A ring of 19 squares around 1/10 of a flux quantum

· A B C ·
D E F G H
I J ○ K L
M N ○ O ·
P Q R S ·

A flux f = 1/10 threads the hole ○, and the lettered unit squares are field-free, with Neumann walls. Bound the lowest eigenvalue λ₁ of the continuum magnetic Laplacian.

Bounds, including those on the difference between two levels, are rounded outwards (lower ones down, upper ones up). Gaps and that difference come from the printed bounds.

For an upper bound, let ψ have constant modulus, and let its phase change only across the strips from the hole to the outside: O and R of length 1; BF, IJ, KL and MN of length 2. They add like resistors, to Σ1/length = 4, so λ₁ ≤ (π/5)²/(19×4) ≤ 0.00520.

From below, split ψ into its means on the squares and a remainder, which costs at least π². That gives 1/λ₁ ≤ 1/a + 1/π², where a is the lowest level of the squares' graph Laplacian, with the phase π/5 on QR. Less 0.0026, that matrix has these Gaussian pivots:

square | neighbours | diagonal | pivot
A | B E | 1.9974 | 1.997
B | A C F | 2.9974 | 2.497
C | B G | 1.9974 | 1.597
D | E I | 1.9974 | 1.997
E | A D F J | 3.9974 | 2.871
F | B E G | 2.9974 | 1.951
G | C F H K | 3.9974 | 2.492
H | G L | 1.9974 | 1.596
I | D J M | 2.9974 | 2.371
J | E I N | 2.9974 | 1.835
K | G L O | 2.9974 | 2.468
L | H K | 1.9974 | 0.715
M | I N P | 2.9974 | 2.407
N | J M Q | 2.9974 | 1.716
O | K S | 1.9974 | 1.198
P | M Q | 1.9974 | 1.400
Q | N P R | 2.9974 | 1.148
R | Q S | 1.9974 | 1.126
S | O R | 1.9974 | 0.00013

All 19 are positive, so a > 0.0026 and λ₁ ≥ 0.00259. On Crouzeix–Raviart triangles of diameter h:

h | edges | Liu's bound | linear Ritz | gap/Ritz | time
1 | 127 | 0.00282 | 0.00353 | 20% | 10 ms
1/2 | 482 | 0.00300 | 0.00329 | 8.8% | 30 ms
1/4 | 1876 | 0.00308 | 0.00320 | 3.8% | 70 ms
1/8 | 7400 | 0.003112 | 0.003157 | 1.4% | 0.3 s

Given Liu's bound on a higher level, Lehmann–Goerisch with quartic elements encloses two.

f | graph bound | given | λ₁ | λ₂ | strips' bound
1/16 | 0.00101 | λ₃ ≥ 0.395 | 0.001227 to 0.001228 | 0.2599 to 0.2600 | π²/4864 ≤ 0.00203
1/10 | 0.00259 | λ₃ ≥ 0.41 | 0.003134 to 0.003135 | 0.2477 to 0.2479 | π²/1900 ≤ 0.00520
1/8 | 0.00405 | λ₃ ≥ 0.421 | 0.004887 to 0.004888 | 0.2383 to 0.2384 | π²/1216 ≤ 0.00812
1/4 | 0.0158 | λ₃ ≥ 0.492 | 0.01915 to 0.01916 | 0.1865 to 0.1866 | π²/304 ≤ 0.0325
3/8 | 0.0334 | λ₃ ≥ 0.573 | 0.04067 to 0.04068 | 0.1397 to 0.1398 | 9π²/1216 ≤ 0.0731
7/16 | 0.0420 | λ₃ ≥ 0.615 | 0.05133 to 0.05134 | 0.1225 to 0.1226 | 49π²/4864 ≤ 0.0995
1/2 | 0.0459 | λ₃ ≥ 0.654 | 0.05635 to 0.05636 | 0.1153 to 0.1154 | π²/76 ≤ 0.130

At f = 1/2 they avoid crossing by 0.0589 to 0.0591, and the lower quartic state has these probabilities, in percent and uncertified:

   ·  8.2  7.8  7.3    ·
 7.8  7.7  7.2  6.1  5.5
 7.0  6.8    ○  3.7  4.5
 5.7  5.0    ○  1.0    ·
 4.7  3.2  0.8 <0.1    ·